Closed-walk bounds for the Γ-matrix Kitaev model on a four-coordinated hexagonal net, K = (2, 3)

Spins 3/2, each with five anticommuting Hermitian matrices Γ that square to 1, sit on an infinite four-coordinated hexagonal net. Its 3D cell has six sites (A1 to A6), and A3(0,0,−2) is A3 shifted by (0,0,−2) cells. Each cell's twelve bonds form two symmetry classes:
class 1, K₁ = 2: A1–A2, A1–A3(0,0,−2), A2–A3, A4–A5, A4–A6(0,0,2), A5–A6 (making chains)
class 2, K₂ = 3: A1–A6(0,−1,0), A1–A6(0,−1,1), A2–A5(1,0,0), A2–A5(1,0,1), A3–A4, A3–A4(0,0,1) (making chains)
A site uses a different Γ for each of its bonds in H = Σ K ΓᵢΓⱼ. Bound the ground-state energy per site, e, without assuming a flux sector.

Bounds are rounded outwards (lower ones down, upper ones up), and any percentage after “over” down. Gaps come from the printed bounds.

Kitaev's mapping turns H into free Majorana fermions with conserved bond signs uᵢⱼ = −uⱼᵢ = ±1. For the best signs, e = −⟨|ε|⟩/2, averaged over the eigenvalues ε of Mᵢⱼ = iKuᵢⱼ. Row sums show |ε| ≤ 10. The moments μₙ = ⟨εⁿ⟩ count closed walks, and odd loops cancel against their reverses. Let w₁, w₂, w₃ be the mean product of iu around these loops, from −1 (π flux) to 1:
w₁: A2–A3–A4(0,0,1)–A3(0,0,1)–A2(0,0,1)–A5(1,0,1), six hexagons a cell
w₂: A1–A2–A3–A4(0,0,1)–A3(0,0,1)–A2(0,0,1)–A1(0,0,1)–A6(0,−1,1), six octagons a cell
w₃: A1–A2–A3–A4–A5–A6–A4(0,0,−2)–A3(0,0,−2), six octagons a cell
With ΣK² = 26 at A1,
  μ₂ = 26
  μ₄ = 1158
  μ₆ = 60788 + 3888w₁
  μ₈ = 3467782 + 580608w₁ + 20736w₂ + 9216w₃
  μ₁₀ = 208179036 + 61158240w₁ + 4043520w₂ + 1912320w₃ + 1976400v
where −1 ≤ v ≤ 1 averages the 60 further loops a cell that 10 steps can trace.

Cauchy–Schwarz gives e ≥ −√μ₂/2 ≥ −2.5496. An even polynomial that touches t = |ε| from above at 4 and 8 uses more:
  180224 + 19200t² − 192t⁴ + t⁶ − 110592t = (t − 4)²(t − 8)²(176 + 24t + t²) ≥ 0.
Averaging gives 110592⟨|ε|⟩ ≤ 517876 + 3888w₁, which is at most 521764, at w₁ = 1. So e ≥ −130441/55296 > −2.3590.

For a trial sector, take u = 1 along each bond as listed, but −1 on A1–A6(0,−1,0) and A1–A6(0,−1,1), repeated by (1,2,0), (1,0,0) and (0,0,1). Then w₁ = 1, w₂ = 1 and w₃ = −1, and this sector has μ₄ = 1158 and μ₆ = 64676. Hölder's inequality gives e ≤ −√(μ₂³/μ₄)/2 ≤ −1.9479, and polynomials under |ε| of degree 8, 12 and 32 give −2.1720, −2.2337 and −2.2787. An uncertified band sum is −2.2872.

Any even polynomial above |ε| on [0, 10] bounds e from below once every loop is given its worst flux. A linear program picks one of each degree, and Sturm's theorem checks it. The last two columns describe the uncertified optimum, and like the gap they use the loop relations.
degree | loop types | e ≥ | with loop relations | relative gap to −2.2787 | touches at t | w₁, w₂, w₃
2 | 0 | −2.5496 | −2.5496 | 12% | 5.1 | –
4 | 0 | −2.4332 | −2.4332 | 6.8% | 4.4, 10.0 | –
6 | 1 | −2.3527 | −2.3527 | 3.2% | 3.4, 7.7 | 1
8 | 3 | −2.3394 | −2.3360 | 2.5% | 3.1, 7.2, 10.0 | 1, 1, −1
10 | 10 | −2.3255 | −2.3168 | 1.7% | 2.6, 6.0, 8.6 | 1, 1, 1
12 | 42 | −2.3248 | −2.3110 | 1.4% | 2.4, 5.5, 8.2, 10.0 | 1, 1, −1
14 | 208 | −2.3248 | −2.3044 | 1.1% | 2.1, 4.8, 7.2, 8.8 | 1, 1, −1
Two loops of type 1 merge into one of type 2, whose sign is their product. That relation requires 2w₁ − w₂ ≤ 1. Without the relations, the optimum at degree 8 has w₁ = 1 and w₂ = −1, which makes the left side 3.

The best lower bound is the table's entry for degree 14 with loop relations, from a separate polynomial that isn't printed. So −2.3044 ≤ e ≤ −2.2787. At degree 14 with the loop relations, w₁ ≤ 0.11 would force e ≥ −2.2785, so over 55% of those hexagons have zero flux; and w₂ ≤ −0.71 would force e ≥ −2.2783, so over 14% of those octagons have zero flux. The 0.0257 between the bounds is too wide for this energy argument to fix the sign of w₂ or w₃.